Three qubits on a triangle with XX coupling, and one mode with tilted coupling

With Pauli matrices X, Y, Z and an untruncated oscillator a, in units of a's quantum,
H = 0.25(Z₁ + Z₂ + Z₃) + X₁X₂ + X₁X₃ + X₂X₃ + a†a + (0.4(X₁ + X₂ + X₃) + 0.2(Z₁ + Z₂ + Z₃))(a + a†).
Bound the ground energy E from below, by sums of squares and by constraints on the ground state's moments.

Bounds are rounded outwards (lower ones down, upper ones up). Gaps and percentages come from the printed numbers, unless stated otherwise.

H is real and commutes with permutations of the qubits. A Ritz state with up to 12 quanta gives E ≤ −1.9603753, which is S ≈ 0.419 below the uncoupled level at −1.541. Dropping the square A†A with A = 0.4(X₁ + X₂ + X₃) + 0.2(Z₁ + Z₂ + Z₃) + a leaves −0.6 + 0.25(Z₁ + Z₂ + Z₃) + 0.68(X₁X₂ + X₁X₃ + X₂X₃) − 0.16(X₁Z₂ + Z₁X₂ + X₁Z₃ + Z₁X₃ + X₂Z₃ + Z₂X₃) − 0.08(Z₁Z₂ + Z₁Z₃ + Z₂Z₃), so E ≥ −2.1341, a gap of 0.41 S.

Any other squares A†A may be dropped too, if what remains acts on the qubits alone. Letting A combine a, a† and qubit operators of the same symmetry gives −1.9622, closing 99% of that gap. Further terms in A, the best pair first, with the runners-up in brackets:
(Y₁Y₂a + Y₁Y₃a + Y₂Y₃a) and (Y₁Y₂a† + Y₁Y₃a† + Y₂Y₃a†): −1.96114, 99.6% closed (in their place, the pair with X₁X₂X₃a would reach about −1.96120 and that with (Z₁Z₂a + Z₁Z₃a + Z₂Z₃a) −1.96120).

Allowing every A that is linear in the oscillator is the same as minimizing ⟨H⟩ over moments of degree 2 with all ⟨A†A⟩ ≥ 0, and gives −1.9603822. An eigenstate also has ⟨[H, O]⟩ = 0, which that optimum violates. For example, with shares from unrounded bounds:
[H, Y₁Y₂Z₃a] = −0.2Y₁Y₂ − 0.2i(X₁Y₂Z₃ + Y₁X₂Z₃) − 0.4i(Y₁Y₂Y₃ − Y₁Z₂Z₃ − Z₁Y₂Z₃) − 0.5i(X₁Y₂Z₃a + Y₁X₂Z₃a) − Y₁Y₂Z₃a − 0.4i(X₁Y₂Z₃a² + X₁Y₂Z₃a†a + Y₁X₂Z₃a² + Y₁X₂Z₃a†a) − 0.8i(Y₁Y₂Y₃a² + Y₁Y₂Y₃a†a − Y₁Z₂Z₃a² − Y₁Z₂Z₃a†a − Z₁Y₂Z₃a² − Z₁Y₂Z₃a†a) has the mean 2.1e-4. Imposed alone, it closes under 1% of what is left.
[H, iY₁Y₂Y₃a] = 0.2(X₁Y₂Y₃ + Y₁X₂Y₃ + Y₁Y₂X₃) − 0.4(Y₁Y₂Z₃ + Y₁Z₂Y₃ + Z₁Y₂Y₃) + 0.5(X₁Y₂Y₃a + Y₁X₂Y₃a + Y₁Y₂X₃a) − iY₁Y₂Y₃a + 0.4(X₁Y₂Y₃a² + X₁Y₂Y₃a†a + Y₁X₂Y₃a² + Y₁X₂Y₃a†a + Y₁Y₂X₃a² + Y₁Y₂X₃a†a) − 0.8(Y₁Y₂Z₃a² + Y₁Y₂Z₃a†a + Y₁Z₂Y₃a² + Y₁Z₂Y₃a†a + Z₁Y₂Y₃a² + Z₁Y₂Y₃a†a) has the mean 2.6e-4. Imposed alone, it closes under 1% of what is left.
A ground state has ⟨O†[H, O]⟩ ≥ 0 as well, since O cannot lower its energy. One case limits the fourth moment:
O = a²: ⟨0.8(X₁a†²a + X₂a†²a + X₃a†²a) + 0.4(Z₁a†²a + Z₂a†²a + Z₃a†²a) + 2a†²a²⟩ ≤ 0.

In the table O runs over the products whose commutator fits the degree, and ⟨Oᵢ†[H, Oⱼ]⟩ is a positive matrix. A row keeps the bound from a subset of its constraints if that came out higher.
constraints | moments | lower bound | gap/S | time
degree 2: squares | 65 | −1.9603822 | 1.6e-5 | 20 ms
and [H, O] | 65 | −1.9603775 | 5.3e-6 | 30 ms
and O†[H, O] | 65 | −1.9603775* | 5.3e-6 | 0.2 s
degree 4: squares alone | 158 | −1.9603822 | 1.6e-5 | 0.1 s
and O†[H, O] for O = a² | 158 | −1.9603795 | 1.0e-5 | 0.2 s
and [H, O] | 158 | −1.9603765 | 2.9e-6 | 0.2 s
and O†[H, O] | 158 | −1.9603765* | 2.9e-6 | 6 s
*Proved, but the solver was too inaccurate to tell whether these constraints give more.
Squares of degree 4 alone gain nothing, as their quartic terms cannot cancel. The solver's residuals are bounded with the ground state's ‖aᵏψ‖ ≤ 1.8ᵏ, which follows from taking those powers for O. Maximizing ⟨H⟩ under the last row's constraints gives E ≤ −1.9541 with no trial state.

With ⟨H⟩ held below the Ritz bound, the sixth row encloses these moments of the equal mixture of ground states:
moment | first row's optimum (uncertified) | proved
⟨Z₁⟩ | −0.796 | [−0.7962, −0.7961]
⟨X₁X₂⟩ | −0.255 | [−0.2554, −0.2553]
⟨X₁a⟩ | −0.177 | [−0.1768, −0.1767]
⟨Z₁a⟩ | −0.571 | [−0.5708, −0.5707]
⟨a²⟩ | 0.555 | [0.5545, 0.5546]
⟨a†a⟩ | 0.512 | [0.5119, 0.5121]